First stop band for sound in a laminate of five layers

Longitudinal waves cross an infinite laminate of period 1, obeying −(p u′)′ = λ w u with λ = (2πν)². Its layers have thicknesses d = 0.1, 0.05, 0.2, 0.45 and 0.2, moduli p = 10, 1, 4, 50 and 20, and densities w = 12, 3, 12, 3 and 8. Bound the frequencies ν₁ and ν₂ at the edges of the first gap.

Bounds are rounded outwards (lower ones down, upper ones up). Percentages come from the printed numbers, and those after “at least” are rounded down.

The edges are the two lowest antiperiodic eigenvalues λⱼ = 1/xⱼ, and by Hadamard's theorem the period's transfer matrix has (2 + tr T)/4 = Π(1 − λxⱼ). A layer with r = d/p, m = wd and φ² = λrm multiplies (u, pu′) by [[cos φ, r sin φ/φ], [−λm sin φ/φ, cos φ]]. The running product T is a power series with exact rational coefficients, shown here cut short and rounded:

through layer | r | m | T₁₁ | T₁₂ | T₂₁ | T₂₂
1 | 0.01 | 1.2 | 1 − 0.006λ + 0.000006λ² | 0.01 − 0.00002λ | −1.2λ + 0.0024λ² | 1 − 0.006λ + 0.000006λ²
2 | 0.05 | 0.15 | 1 − 0.06975λ + 0.00022584λ² | 0.06 − 0.00042λ | −1.35λ + 0.0079875λ² | 1 − 0.01125λ + 3.5719×10⁻⁵λ²
3 | 0.05 | 2.4 | 1 − 0.19725λ + 0.0067602λ² | 0.11 − 0.0055825λ | −3.75λ + 0.30439λ² | 1 − 0.21525λ + 0.0051987λ²
4 | 0.009 | 1.35 | 1 − 0.237075λ + 0.010772λ² | 0.119 − 0.0082062λ | −5.1λ + 0.59619λ² | 1 − 0.369825λ + 0.014350λ²
5 | 0.01 | 1.6 | 1 − 0.296075λ + 0.018778λ² | 0.129 − 0.012883λ | −6.7λ + 1.0206λ² | 1 − 0.568225λ + 0.030957λ²

The full, unrounded product has
(2 + tr T)/4 ≈ 1 − 0.216075 λ + 0.012433556 λ² − 0.00026898148 λ³ + 3.0290865×10⁻⁶ λ⁴ − 2.0898777×10⁻⁸ λ⁵ + …

The xⱼ are the Green's operator's eigenvalues, all positive, and Newton's identities give its traces sₙ = Σ xⱼⁿ:
s₁ = Σr Σm/4 = 0.129×6.7/4 = 0.216075
s₂ ≈ 0.216075 s₁ − 0.012433556 × 2 ≈ 0.021821294
s₃ ≈ 0.216075 s₂ − 0.012433556 s₁ + 0.00026898148 × 3 ≈ 0.0028353999
s₄ ≈ 0.216075 s₃ − 0.012433556 s₂ + 0.00026898148 s₁ − 3.0290865×10⁻⁶ × 4 ≈ 0.00038734658
s₅ ≈ 0.216075 s₄ − 0.012433556 s₃ + 0.00026898148 s₂ − 3.0290865×10⁻⁶ s₁ + 2.0898777×10⁻⁸ × 5 ≈ 5.3761317×10⁻⁵

Since x₁ ≤ s₁, ν₁ ≥ 0.342 (Lyapunov, Krein). The ratio sₙ/sₙ₋₁ bounds x₁ from below, being a weighted mean of the xⱼ. Likewise the roots of (s₃ − xs₂)(s₅ − xs₄) = (s₄ − xs₃)² are Ritz values, and bound x₁ and x₂ from below. From these s₂ to s₅, x² − 0.1812958x + 0.005806239 ≈ 0, so x₁ ≥ 0.13974 and x₂ ≥ 0.0415. Each leaves less of s₅ for the other: x₁⁵ + x₂⁵ ≤ s₅, with x₂ ≤ x₁, gives x₁ ≤ 0.13993 and x₂ ≤ 0.0545. The exact traces confirm all four. Without rounding, in terms of ν = 1/(2π√x), and ending at other traces, against a true gap of about 0.31657 (uncertified, from the roots of 2 + tr T):

last trace | ν₁ | ν₂ | share of the gap proved
1 | ≥ 0.342 | ≥ 0.484 | none
2 | [0.414, 0.501] | ≥ 0.492 | none
3 | [0.423, 0.442] | ≥ 0.541 | 31.3%
4 | [0.4249, 0.4285] | [0.598, 1.075] | 53.5%
5 | [0.42547, 0.42575] | [0.684, 0.781] | 81.6%
6 | [0.425535, 0.425552] | [0.727, 0.749] | 95.2%
7 | [0.4255391, 0.4255402] | [0.7391, 0.7433] | 99.0%
8 | [0.4255394, 0.4255395] | [0.74152, 0.74234] | 99.8%
9 | [0.4255394, 0.4255395] | [0.74199, 0.74216] | 99.96%

Nine traces take 10 ms and forbid 0.4255395 < ν < 0.74199, a band 54% as wide as its central frequency. By their upper bounds, the two edges supply at least 64% and 21% of s₁, and 96% and 3.4% of s₃. The travel time is Σ√(rm) ≈ 0.110 + 0.0866 + 0.346 + 0.110 + 0.126, so Bragg's condition gives ν ≈ 0.642, inside the gap.